Raising a lower bound with cutting planes, one fixed square at a time: 4 electrons in 4 orbitals of Cu(CH₂)(CO)⁻

Cu(CH₂)(CO)⁻, bent to 120°. Bond lengths in Å: Cu–C2 1.78; C2–H3 1.09. We keep 4 electrons in 4 localized RHF/def2-SVP orbitals, and freeze the other 48. Filled in the mean field: 1 = σ(C2–H3), 2 = s(Cu) + p(C2). Empty: 3 = σ*(Cu–C2), 4 = σ*(C2–H3).

Let a_p and b_p remove an up and a down electron from orbital p, and E_pq = a_p†a_q + b_p†b_q. Then H = Σ h_pq E_pq + ½ Σ (pq|rs) (E_pq E_rs − δ_qr E_ps) is defined by these rounded integrals, with h_pq = h_qp and (pq|rs) = (qp|rs) = (rs|pq). Any others are set to zero. That can drop small repulsion integrals. With that and the rounding, this H is only a model of the active space. Energies are in millihartree.
h11 = −1744, h22 = −1042, h33 = −659, h44 = −888, h12 = −32, h13 = 25, h14 = −105, h23 = 266, h24 = −22, h34 = 36
(11|11) = 679, (11|22) = 328, (11|33) = 284, (11|44) = 628, (22|22) = 340, (22|33) = 305, (22|44) = 336, (33|33) = 313, (33|44) = 297, (44|44) = 634
(12|12) = 19, (13|13) = 12, (14|14) = 150, (23|23) = 73, (24|24) = 14, (34|34) = 12
(11|12) = −9, (11|13) = −7, (11|14) = −3, (11|23) = −108, (11|24) = 13, (11|34) = 5, (22|12) = 9, (22|13) = −10, (22|14) = 60, (22|23) = −62, (22|24) = 3, (22|34) = −2, (33|12) = 5, (33|13) = −7, (33|14) = 55, (33|23) = −36, (44|12) = −8, (44|13) = −6, (44|14) = 5, (44|23) = −114, (44|24) = 9, (44|34) = 8
(12|13) = −13, (12|14) = 5, (12|24) = 12, (12|34) = −11, (13|23) = 3, (13|24) = −10, (13|34) = 10, (14|23) = −36, (14|24) = −7, (23|24) = −2, (24|34) = −11

E₀ is the lowest energy of this finite-basis H for N↑ = 2 up and N↓ = 2 down electrons. Write u_p = a_p†a_p and d_p = b_p†b_p for the occupations. ⟨H⟩ is linear in the moments, the expectation values of normal-ordered products, which make up the reduced density matrices (RDMs). As H is real, we can take the state to be real, so that a product and its adjoint have the same moment. We also average every state over exchanging up and down, so that ⟨d1⟩ = ⟨u1⟩ and so on. Minimizing ⟨H⟩ over all values of the moments that meet a chosen set of necessary conditions is a semidefinite program, and gives a lower bound (the variational 2-RDM method, or bootstrap).

The N-representability conditions that we impose are:
- Sum rules: ⟨(N↑ − 2)X⟩ = ⟨(N↓ − 2)X⟩ = 0, where X is 1, a_p†a_q or b_p†b_q.
- Box bounds: a product of occupations has a moment between 0 and 1, and any other moment is within ±0.5.
- ⟨A†A⟩ ≥ 0 for each single operator A that is a product of one or two creators or annihilators.
- The square O†O has ⟨O†O⟩ ≥ 0 for every real combination O of the operators in a chosen basis, so that their moment matrix ⟨A†B⟩ is positive semidefinite. It has a block for each way of changing N↑ and N↓, up to exchanging them: a†a (with b†b and 1), a†b, aa, ba, a†a†, a†b†, a and a†. Complete blocks give the P (pair), Q (hole pair) and G (particle–hole) conditions.

This H is small enough to diagonalize, so we do that first. To make a trial state, we take the main kets of the exact lowest state, and optimize and round their amplitudes. This trial state, which we don't normalize, gives an upper bound. In its kets, pq creates the singlet pair a_p†b_q† + a_q†b_p†, and pp creates a_p†b_p†.
ψ = 500|11 22⟩ − 61|11 33⟩ − 43|22 44⟩ − 6|12 34⟩ + 6|14 23⟩ + 6|33 44⟩ + 4|11 34⟩ − 4|11 44⟩ − 3|12 44⟩
Its energy is U ≈ −3303.713, and its correlation energy, counted from its first ket, is 25. The orbitals hold 1.98, 1.97, 0.03 and 0.02 electrons. By the gap we mean U minus the lower bound, and by a gain or loss a rise or fall of the lower bound. We also solve with complete blocks beforehand, and use that bound and E₀ to judge our progress and decide when to stop.

We start with the operators that come nearest to annihilating ψ, those whose ⟨A†A⟩ in ψ is under 0.2 times its average over all states with this number and spin:
Block a†a: all but the constant, u1, u2, a3†a1, a3†a2, a4†a1, a4†a2, d1, d2, b3†b1, b3†b2, b4†b1 and b4†b2
Block a†b: all but a3†b1, a3†b2, a4†b1 and a4†b2
Block aa: all but a2a1
Block ba: all but b1a1, b2a1, b1a2 and b2a2
Block a†a†: all but a3†a4†
Block a†b†: all but a3†b3†, a3†b4†, a4†b3† and a4†b4†
Block a: a3, a4
Block a†: a1†, a2†
The bound is then −3706.

Instead of enlarging the basis, we now add cutting planes: single conditions ⟨O†O⟩ ≥ 0, in which O has up to 5 terms with fixed coefficients. The most violated cut on a few operators is the lowest eigenvector of their moment matrix at the minimizer. We also try 1 − θ times that matrix plus θ times the trial state's, which favours an O that nearly annihilates ψ. The eigenvectors are scaled and rounded to integers.

If the square averages to −v at the minimizer and to s in ψ, then moving the minimizer a fraction v/(v + s) of the way to ψ satisfies the cut. So its gain has the ceiling gap × v/(v + s). At each step we search all the operators, in the basis or not, for small sets that give a violated cut, and shortlist up to ten by cheap estimates that use ψ. We make their cuts for θ = 0, 0.5, 0.8 and 0.95, and discard any that the minimizer satisfies. We try the rest by solving again, and keep the best. Those that we show or work through are picked afterwards: the winner, and a random sample that favours cuts from the same set. Choices are made before rounding, and ties or very near ties are broken arbitrarily. Gains, losses and computed bounds follow from the rounded gaps, so a very small gain or loss shows as zero. Moments, matrix entries, weights and other diagnostics are each rounded from unrounded values, so they can disagree in the last digits, or show as zero when small. Numbers are computed in floating point unless they are called proved. Proved bounds are rounded outwards, and the windows between them come from the printed numbers. By the minimizer we mean the optimal moments, taken near their analytic centre if they aren't unique.

The dual solution is a certificate: it writes ⟨H⟩ as the bound plus nonnegative terms, such as weighted squares. A term's slack is its value in ψ, so the slacks add up to the gap and show where the bound, or ψ, falls short. In a tight certificate, an operator's square can therefore have a large weight only if the operator nearly annihilates ψ. A certificate's split into squares isn't unique, so squares that we quote in different places can come from different splits.

Step 1. The gap is 402. We try 23 cuts, and show 7.
Terms with most slack, taking at most one from each block: 300(0.5 + ⟨a1†b1†b4a4⟩) has 124; 144(0.5 − ⟨a1†b2†b3a4⟩) has 69.
The minimizer has ⟨a1†b1†b4a4⟩ = −0.5 (−0.09 in ψ; coefficient 300 in ⟨H⟩, counting every term with this moment). For A = a1†b4 and B = a4†b1,
⟨A†A⟩ = ⟨u4⟩ − ⟨u1d4⟩ = 0
⟨A†B⟩ = −⟨a1†b1†b4a4⟩ = 0.5, ⟨B†B⟩ = ⟨u1⟩ − ⟨u1d4⟩ = 1
In ψ, these entries are 0.00754; 0.0854, 0.991.
θ | O | ⟨O†O⟩ | in ψ | ceiling | gain
0 | 2A − B | −1.0 | 0.68 | 239 | 75
0.5 | 3A − B | −2.0 | 0.55 | 315 | 100
0.8 | 5A − B | −4.0 | 0.33 | 371 | 120
0.95 | 9A − B | −8.0 | 0.06 | 399 | 133
0.8 | 4 a1†a3 − 4 a2†a4 − u2 + b3†b1 | −15 | 1.9 | 357 | 13
0.8 | 5 a1†a4 + b4†b1 | −4.0 | 0.34 | 371 | 120
0 | 2 a1†b3 − 2 a2†b4 − a3†b1 − a3†b2 + a4†b2 | −9.0 | 2.7 | 309 | 26
We keep the square of 9 a1†b4 − a4†b1. To see why a1†b4 and a4†b1 go together, note that a1†b4|22 44⟩ = −a4†b1|11 22⟩. These kets have amplitudes −43 and 500 in ψ, so they cancel in a1†b4 − 0.086 a4†b1. Its square averages to 0.00018 in ψ, against 0.0075 for a1†b4 alone.

Step 2. The gap is 269.0. We try 34 cuts, and show 7.
The minimizer has ⟨a1†b2†b3a4⟩ = 0.5 (0.02 in ψ; coefficient −144 in ⟨H⟩) and ⟨a2†b2†b3a3⟩ = −0.5 (−0.12 in ψ; coefficient 146 in ⟨H⟩). For A = a1†a4, B = a2†a3 and C = b3†b2,
⟨A†A⟩ = ⟨u4⟩ − ⟨u1u4⟩ = 0
⟨A†B⟩ = −⟨a1†a3†a4a2⟩ = 0, ⟨B†B⟩ = ⟨u3⟩ − ⟨u2u3⟩ = 0
⟨A†C⟩ = ⟨a1†b2†b3a4⟩ = 0.5, ⟨B†C⟩ = ⟨a2†b2†b3a3⟩ = −0.5, ⟨C†C⟩ = ⟨u2⟩ − ⟨u2u3⟩ = 1
In ψ, these entries are 0.008; −0.005, 0.0154; 0.024, −0.12, 0.984.
θ | O | ⟨O†O⟩ | in ψ | ceiling | gain
0 | 3A − 3B − 2C | −8.0 | 2.5 | 205 | 89.4
0.5 | 2A − 2B − C | −3.0 | 0.54 | 228 | 85.8
0.8 | 3B − 2A + C | −4.0 | 0.40 | 245 | 70.8
0.95 | 6B − A + C | −6.0 | 0.12 | 264 | 36.6
0 | a1†a3 − a1†a4 + a2†a3 + b3†b2 | −2.0 | 0.73 | 197 | 12.0
0.5 | 2 a1†b3 − 2 a2†b4 − a3†b1 − a3†b2 + a4†b2 | −9.0 | 2.7 | 207 | 26.0
0 | 2 b3a3 + b2a2 | −1.0 | 0.56 | 172 | 36.5
We keep the square of 3 a1†a4 − 3 a2†a3 − 2 b3†b2. Since a2†a3 takes an electron from the nearly empty σ*(Cu–C2), it nearly annihilates ψ, and its square averages to only 0.015 there.

Step 3. The gap is 179.6. We try 33 cuts, and show 8.
The minimizer has ⟨a1†a2†a4a3⟩ = −0.5 (−0.01 in ψ; coefficient 104 in ⟨H⟩). For A = a4a3 and B = a2a1,
⟨A†A⟩ = ⟨u3u4⟩ = 0
⟨A†B⟩ = ⟨a1†a2†a4a3⟩ = −0.5, ⟨B†B⟩ = ⟨u1u2⟩ = 0.80
In ψ, these entries are 0.0003; −0.012, 0.976.
θ | O | ⟨O†O⟩ | in ψ | ceiling | gain
0 | 2A + B | −1.2 | 0.93 | 101 | 31.2
0.5 | 3A + B | −2.2 | 0.91 | 127 | 38.2
0.8 | 7A + B | −6.2 | 0.82 | 159 | 31.3
0.95 | 21A + B | −20 | 0.6 | 174 | 9.5
0 | 2 a1†a3 − 2 a2†a4 + b3†b1 − b4†b2 | −6.4 | 1.8 | 140 | 32.0
0 | 2 a1†a3 + a4†a2 | −1.2 | 0.93 | 101 | 31.2
0.8 | 4 a2†a4 − 4 b2†b4 + a3†a1 − b3†b1 | −14 | 1.6 | 161 | 36.0
0 | 2 a1†a2† + a3†a4† | −1.2 | 0.93 | 101 | 31.2
We keep the square of 3 a4a3 + a2a1. Since a4a3 takes an electron from the nearly empty σ*(C2–H3), it nearly annihilates ψ, and its square averages to only 0.0003 there.

Step 4. The gap is 141.4. We try 38 cuts, and show 6.
Terms with most slack: the square of a1†a4 − a2†a3 − 0.67 b3†b2 with weight 108 has 30; 40(0.5 − ⟨a1†b2†b4a3⟩) has 20.
The minimizer has ⟨a1†b2†b4a3⟩ = 0.5 (0.01 in ψ; coefficient −40 in ⟨H⟩) and ⟨a1†b1†b3a3⟩ = −0.5 (0.00 in ψ; coefficient 24 in ⟨H⟩). For A = a1†a3, B = a2†a4, C = b3†b1 and D = b4†b2,
⟨A†A⟩ = ⟨u3⟩ − ⟨u1u3⟩ = 0.00
⟨A†B⟩ = −⟨a1†a4†a3a2⟩ = 0.00, ⟨B†B⟩ = ⟨u4⟩ − ⟨u2u4⟩ = 0.00
⟨A†C⟩ = ⟨a1†b1†b3a3⟩ = −0.5, ⟨B†C⟩ = ⟨a1†b2†b4a3⟩ = 0.5, ⟨C†C⟩ = ⟨u1⟩ − ⟨u1u3⟩ = 0.80
⟨A†D⟩ = ⟨a1†b2†b4a3⟩ = 0.5, ⟨B†D⟩ = ⟨a2†b2†b4a4⟩ = −0.5, ⟨C†D⟩ = −⟨a1†a4†a3a2⟩ = 0.00, ⟨D†D⟩ = ⟨u2⟩ − ⟨u2u4⟩ = 0.80
In ψ, these entries are 0.00; 0.00, 0.001; 0.00, 0.01, 0.98; 0.01, −0.01, 0.00, 0.98.
θ | O | ⟨O†O⟩ | in ψ | ceiling | gain
0 | 2A − 2B + C − D | −6.4 | 1.8 | 110 | 31.1
0.8 | 4A − 4B + C − D | −14 | 1.7 | 126 | 31.9
0.95 | 12B − 11A − C + D | −44 | 1.4 | 137 | 20.5
0.8 | 4 a1†a3 − 4 a2†a4 − b4†b2 | −7.2 | 0.84 | 127 | 18.3
0.5 | 3 a2†a4 − b3†b1 | −2.2 | 0.91 | 100 | 12.3
0.95 | 20 b2†b4 − a3†a1 | −19 | 0.7 | 136 | 1.5
We keep the square of 4 a1†a3 − 4 a2†a4 + b3†b1 − b4†b2.

Step 5. The gap is 109.5. We try 19 cuts, and show 7.
The minimizer has ⟨a1†b1†b4a4⟩ = −0.5 (−0.09 in ψ; coefficient 300 in ⟨H⟩). For A = b4a4 and B = b1a1,
⟨A†A⟩ = ⟨u4d4⟩ = 0.053
⟨A†B⟩ = ⟨a1†b1†b4a4⟩ = −0.5, ⟨B†B⟩ = ⟨u1d1⟩ = 0.80
In ψ, these entries are 0.0075; −0.0854, 0.99.
θ | O | ⟨O†O⟩ | in ψ | ceiling | gain
0 | 2A + B | −1.0 | 0.68 | 65 | 3.5
0.5 | 3A + B | −1.7 | 0.55 | 83 | 4.5
0.8 | 5A + B | −2.9 | 0.32 | 99 | 5.4
0.95 | 9A + B | −3.9 | 0.06 | 108 | 6.2
0.95 | 12 a2†b4 − 11 a1†b4 − 3 a4†b3 + 2 a4†b1 − a4†b2 | −60 | 1.9 | 106 | 21.8
0.8 | 5 a1†b4 − a4†b1 | −1.6 | 0.33 | 91 | 4.9
0.8 | 7 a2†b4 + a4†b1 | −5.9 | 1.0 | 94 | 11.6
We keep the square of 12 a2†b4 − 11 a1†b4 − 3 a4†b3 + 2 a4†b1 − a4†b2.

Step 6. The gap is 87.7. We try 23 cuts, and show 7.
The minimizer has ⟨a1†b1†b4a4⟩ = −0.5 (−0.09 in ψ; coefficient 300 in ⟨H⟩). For A = a1†b4 and B = a4†b1,
⟨A†A⟩ = ⟨u4⟩ − ⟨u1d4⟩ = 0.100
⟨A†B⟩ = −⟨a1†b1†b4a4⟩ = 0.5, ⟨B†B⟩ = ⟨u1⟩ − ⟨u1d4⟩ = 0.90
In ψ, these entries are 0.0075; 0.085, 0.99.
θ | O | ⟨O†O⟩ | in ψ | ceiling | gain
0 | 2A − B | −0.70 | 0.68 | 44 | 2.0
0.5 | 3A − B | −1.2 | 0.55 | 60 | 2.7
0.8 | 5A − B | −1.6 | 0.33 | 73 | 3.3
0.5 | 2 b1†b3 + 2 b2†b3 − 2 b2†b4 + a3†a1 + a3†a2 | −8.3 | 1.5 | 74 | 8.8
0.8 | 7 a1†b3 − a3†b2 | −6.1 | 1.0 | 75 | 5.3
0.8 | 5 a1†b1† + a4†b4† | −4.0 | 0.32 | 81 | 3.8
0.5 | 2 a2†b2† + 2 a2†b4† − a3†b4† − a4†b4† | −5.9 | 2.1 | 65 | 2.4
We keep the square of 2 b1†b3 + 2 b2†b3 − 2 b2†b4 + a3†a1 + a3†a2.

Step 7. The gap is 78.9. We try 21 cuts, and show 8.
Terms with most slack: the square of a1†a4 − a2†a3 − 0.67 b3†b2 with weight 105 has 29; the square of a4a3 + 0.33 a2a1 with weight 156 has 16.
The minimizer has ⟨a1†b1†b4a4⟩ = −0.5 (−0.09 in ψ; coefficient 300 in ⟨H⟩). For A = b4a4 and B = b1a1,
⟨A†A⟩ = ⟨u4d4⟩ = 0.053
⟨A†B⟩ = ⟨a1†b1†b4a4⟩ = −0.5, ⟨B†B⟩ = ⟨u1d1⟩ = 0.80
In ψ, these entries are 0.0075; −0.0854, 0.99.
θ | O | ⟨O†O⟩ | in ψ | ceiling | gain
0 | 2A + B | −1.0 | 0.68 | 47 | 2.3
0.5 | 3A + B | −1.7 | 0.55 | 60 | 2.9
0.8 | 5A + B | −2.9 | 0.32 | 71 | 3.5
0.95 | 9A + B | −3.9 | 0.06 | 78 | 4.1
0.8 | 2 a1†a2 + 2 a3†a4 − 2 b1†b4 − 2 b2†b4 + a3†a2 | −6.3 | 1.0 | 68 | 3.8
0 | 3 b1†b4 + 3 b2†b4 − 2 a3†a2 + 2 a4†a1 | −13 | 6.7 | 52 | 2.3
0.8 | 4 a1†b3 − 4 a2†b4 − a3†b1 + a4†b2 | −14 | 1.5 | 71 | 2.3
0.8 | 5 a1†b1† + a4†b4† | −4.0 | 0.32 | 73 | 3.7
We keep the square of 9 b4a4 + b1a1. Note that b4a4|22 44⟩ = b1a1|11 22⟩. These kets have amplitudes −43 and 500 in ψ, so they cancel in b4a4 + 0.086 b1a1. Its square averages to 0.00014 in ψ, against 0.0075 for b4a4 alone.

Step 8. The gap is 74.8. We try 26 cuts, and show 8.
Slack in each block or other part of the certificate, leaving out any that rounds to zero: box bounds 11, single operators 1, a†a 2, cuts 53, a†b 4, ba 2, a†b† 2.
The minimizer has ⟨a1†a2†a4a3⟩ = −0.17 (−0.01 in ψ; coefficient 104 in ⟨H⟩). For A = a4a3 and B = a2a1,
⟨A†A⟩ = ⟨u3u4⟩ = 0
⟨A†B⟩ = ⟨a1†a2†a4a3⟩ = −0.167, ⟨B†B⟩ = ⟨u1u2⟩ = 1
In ψ, these entries are 0.0003; −0.0119, 0.976.
θ | O | ⟨O†O⟩ | in ψ | ceiling | gain
0 | 5A + B | −0.67 | 0.86 | 33 | 5.3
0.5 | 9A + B | −2.0 | 0.79 | 54 | 3.1
0.8 | 18A + B | −5.0 | 0.64 | 66 | 1.6
0.95 | 40A + B | −12 | 0.5 | 72 | 0.7
0.8 | 3 a1†a4 − 3 b1†b2 − 3 b3†b4 − b3†b2 | −8.0 | 1.1 | 66 | 4.5
0.5 | 2 a1†a4 − 2 b3†b4 − b3†b2 | −3.0 | 1.0 | 56 | 3.3
0 | 3 a1†b3 + 3 a4†b4 + 2 a4†b2 | −8.0 | 3.6 | 52 | 2.6
0.5 | 9 a1†a2† + a3†a4† | −2.0 | 0.79 | 54 | 3.1
We keep the square of 5 a4a3 + a2a1.

Step 9. The gap is 69.5. We try 20 cuts, and show 7.
The minimizer has ⟨a1†b1†b4a4⟩ = −0.42 (−0.09 in ψ; coefficient 300 in ⟨H⟩) and ⟨u1d1⟩ = 0.84 (0.99 in ψ). For A = a1†b1† and B = a4†b4†,
⟨A†A⟩ = 1 − 2⟨u1⟩ + ⟨u1d1⟩ = 0.003
⟨A†B⟩ = ⟨a1†b1†b4a4⟩ = −0.42, ⟨B†B⟩ = 1 − 2⟨u4⟩ + ⟨u4d4⟩ = 0.91
In ψ, these entries are 0.0074; −0.0854, 0.99.
θ | O | ⟨O†O⟩ | in ψ | ceiling | gain
0 | 3A + B | −1.6 | 0.54 | 52 | 1.1
0.5 | 4A + B | −2.4 | 0.43 | 59 | 1.3
0.8 | 6A + B | −4.0 | 0.23 | 66 | 1.5
0.95 | 9A + B | −6.4 | 0.05 | 69 | 1.6
0.5 | 2 a1†b3 − 2 a2†b4 − a3†b1 + a4†b2 | −6.1 | 1.7 | 54 | 1.7
0.8 | 4 a1†b3 + 3 a4†b4 + a4†b2 | −6.1 | 0.81 | 61 | 4.3
0 | 5 a1†b4 − 2 a4†b1 | −2.7 | 2.4 | 37 | 0.8
We keep the square of 4 a1†b3 + 3 a4†b4 + a4†b2.

Step 10. The gap is 65.2. We try 22 cuts, and show 8.
The minimizer has ⟨a2†b2†b3a3⟩ = −0.5 (−0.12 in ψ; coefficient 146 in ⟨H⟩). For A = b3a3 and B = b2a2,
⟨A†A⟩ = ⟨u3d3⟩ = 0.002
⟨A†B⟩ = ⟨a2†b2†b3a3⟩ = −0.5, ⟨B†B⟩ = ⟨u2d2⟩ = 0.86
In ψ, these entries are 0.0147; −0.1201, 0.983.
θ | O | ⟨O†O⟩ | in ψ | ceiling | gain
0 | 2A + B | −1.1 | 0.56 | 43 | 1.9
0.5 | 3A + B | −2.1 | 0.39 | 55 | 2.3
0.8 | 5A + B | −4.1 | 0.15 | 63 | 2.7
0.95 | 7A + B | −6.0 | 0.02 | 65 | 2.8
0.8 | 4 a2†a3 − 3 a1†a3 + u2 − b3†b1 + b3†b2 | −15 | 2.2 | 57 | 1.9
0.8 | 6 b4a4 + b1a1 | −1.2 | 0.24 | 54 | 0.7
0.95 | 6 b3a3 + 3 b2a3 − 2 b4a3 + b2a2 | −10 | 0.1 | 65 | 3.5
0.95 | 9 a1†b1† + a4†b4† | −6.4 | 0.05 | 65 | 0.9
We keep the square of 6 b3a3 + 3 b2a3 − 2 b4a3 + b2a2. Note that b3a3|11 33⟩ = b2a2|11 22⟩. These kets have amplitudes −61 and 500 in ψ, so they cancel in b3a3 + 0.12 b2a2. Its square averages to 0.00001 in ψ, against 0.015 for b3a3 alone.

Step 11. The gap is 61.7. We try 22 cuts, and show 8.
The minimizer has ⟨a1†b1†b4a4⟩ = −0.42 (−0.09 in ψ; coefficient 300 in ⟨H⟩) and ⟨u1d1⟩ = 0.84 (0.99 in ψ). For A = a1†b1† and B = a4†b4†,
⟨A†A⟩ = 1 − 2⟨u1⟩ + ⟨u1d1⟩ = 0.002
⟨A†B⟩ = ⟨a1†b1†b4a4⟩ = −0.415, ⟨B†B⟩ = 1 − 2⟨u4⟩ + ⟨u4d4⟩ = 0.91
In ψ, these entries are 0.0074; −0.0854, 0.99.
θ | O | ⟨O†O⟩ | in ψ | ceiling | gain
0 | 3A + B | −1.6 | 0.54 | 46 | 0.7
0.5 | 4A + B | −2.4 | 0.43 | 52 | 0.8
0.8 | 6A + B | −4.0 | 0.23 | 58 | 0.9
0.95 | 9A + B | −6.4 | 0.05 | 61 | 1.0
0.8 | 5 a2†a3 + 4 a1†a3 − u1 + b3†b1 + b3†b2 | −18 | 2.1 | 55 | 1.8
0.8 | 6 a1†b4 − a4†b1 | −1.2 | 0.24 | 51 | 0.7
0.5 | 4 b4a4 + b1a1 | −1.2 | 0.43 | 45 | 0.6
0.8 | 5 b3a3 + b2a2 | −4.1 | 0.15 | 60 | 0.5
We keep the square of 5 a2†a3 + 4 a1†a3 − u1 + b3†b1 + b3†b2. Note that a2†a3|11 33⟩ = b3†b2|11 22⟩. These kets have amplitudes −61 and 500 in ψ, so they cancel in a2†a3 + 0.12 b3†b2. Its square averages to 0.00078 in ψ, against 0.015 for a2†a3 alone.

Steps 12 to 16, showing only what we keep:
step | gap | θ | O | ⟨O†O⟩ | in ψ | ceiling | gain
12 | 59.9 | 0.95 | 17 a1†b3 + a4†b2 | −16 | 0.4 | 58 | 2.8
13 | 57.1 | 0.95 | 7 b3a3 + b2a2 | −4.5 | 0.02 | 57 | 5.1
14 | 52.0 | 0.5 | 6 a1†b3 + a4†b2 | −1.3 | 0.72 | 33 | 4.2
15 | 47.8 | 0.5 | 5 b4a4 + b1a1 | −0.64 | 0.32 | 32 | 5.5
16 | 42.3 | 0 | 7 a4a3 + a2a1 | −0.12 | 0.82 | 5.4 | 0.8

With 16 cuts, the bound is −3345.2 and the gap is 41.5. We stop here to keep the program small. These are the cuts' weights in the final certificate, and what each is now worth:
step | gain when added | weight now | loss if removed now
1 | 133 | 1.9 | 0.1
2 | 89.4 | 0 | 0.0
3 | 38.2 | 0 | 0.0
4 | 31.9 | 2.3 | 30.6
5 | 21.8 | 0.40 | 16.9
6 | 8.8 | 0.78 | 2.9
7 | 4.1 | 0.41 | 0.0
8 | 5.3 | 0 | 0.0
9 | 4.3 | 1.3 | 3.8
10 | 3.5 | 0.91 | 3.9
11 | 1.8 | 0.32 | 2.6
12 | 2.8 | 0 | 0.0
13 | 5.1 | 9.2 | 13.5
14 | 4.2 | 11 | 8.5
15 | 5.5 | 24 | 6.3
16 | 0.8 | 7.4 | 0.8
Putting the cuts' terms into the basis instead (11 more operators), so that the solver can choose the coefficients, leaves a gap of 13.84.

For comparison, we can always take the most violated cut that we find, with θ = 0. That gives these cuts and gaps: 2 a2†a3 + 2 b2†b3 − a4†a1 − b4†b1 + 1 → 399; 2 b1†b4 − 2 b2†b3 − a3†a2 + a4†a1 + d2 → 324; 3 a1†a3 − 3 a2†a4 − 2 u1 + 2 b3†b1 − 2 b4†b2 → 311; a3†a2 − a4†a2 + b1†b3 + b2†b3 − b2†b4 → 303; 2 b2†b3 + 2 b2†b4 − u1 + a3†a2 + a4†a2 → 290.7; 2 a1†a4 − 2 u2 + 2 b1†b4 + a4†a1 + b4†b1 → 282.0; 2 a1†a3 + a2†a3 + d2 + b3†b1 + b3†b2 → 280.6; 2 b3a3 + 2 b4a4 + b1a1 − b2a1 − b1a2 → 270.6; 2 b3a3 − 2 b4a4 + b2a1 + b1a2 + b2a2 → 265.2; 3 b1†b3 + 2 a2†a4 + 2 d1 + 2 b4†b2 → 262.4. After as many cuts, the search above had 61.7.

Completing every block, which gives all of P, Q and G, would leave a gap of 0.942. Adding the T1 and T2 conditions as well, ⟨O†O + OO†⟩ ≥ 0 for every cubic O, would leave 0.139.

The sum-of-squares certificate for the conditions that we chose, rounded to rational numbers and verified in exact arithmetic, proves E₀ ≥ −3345.3.

With the trial state, we have proved −3345.3 ≤ E₀ ≤ −3303.7, a window of 41.6, or 1.7 times ψ's correlation energy. Our earlier diagonalization gave E₀ ≈ −3303.8, so the lower bound is off by 41.5 and the upper by 0.1.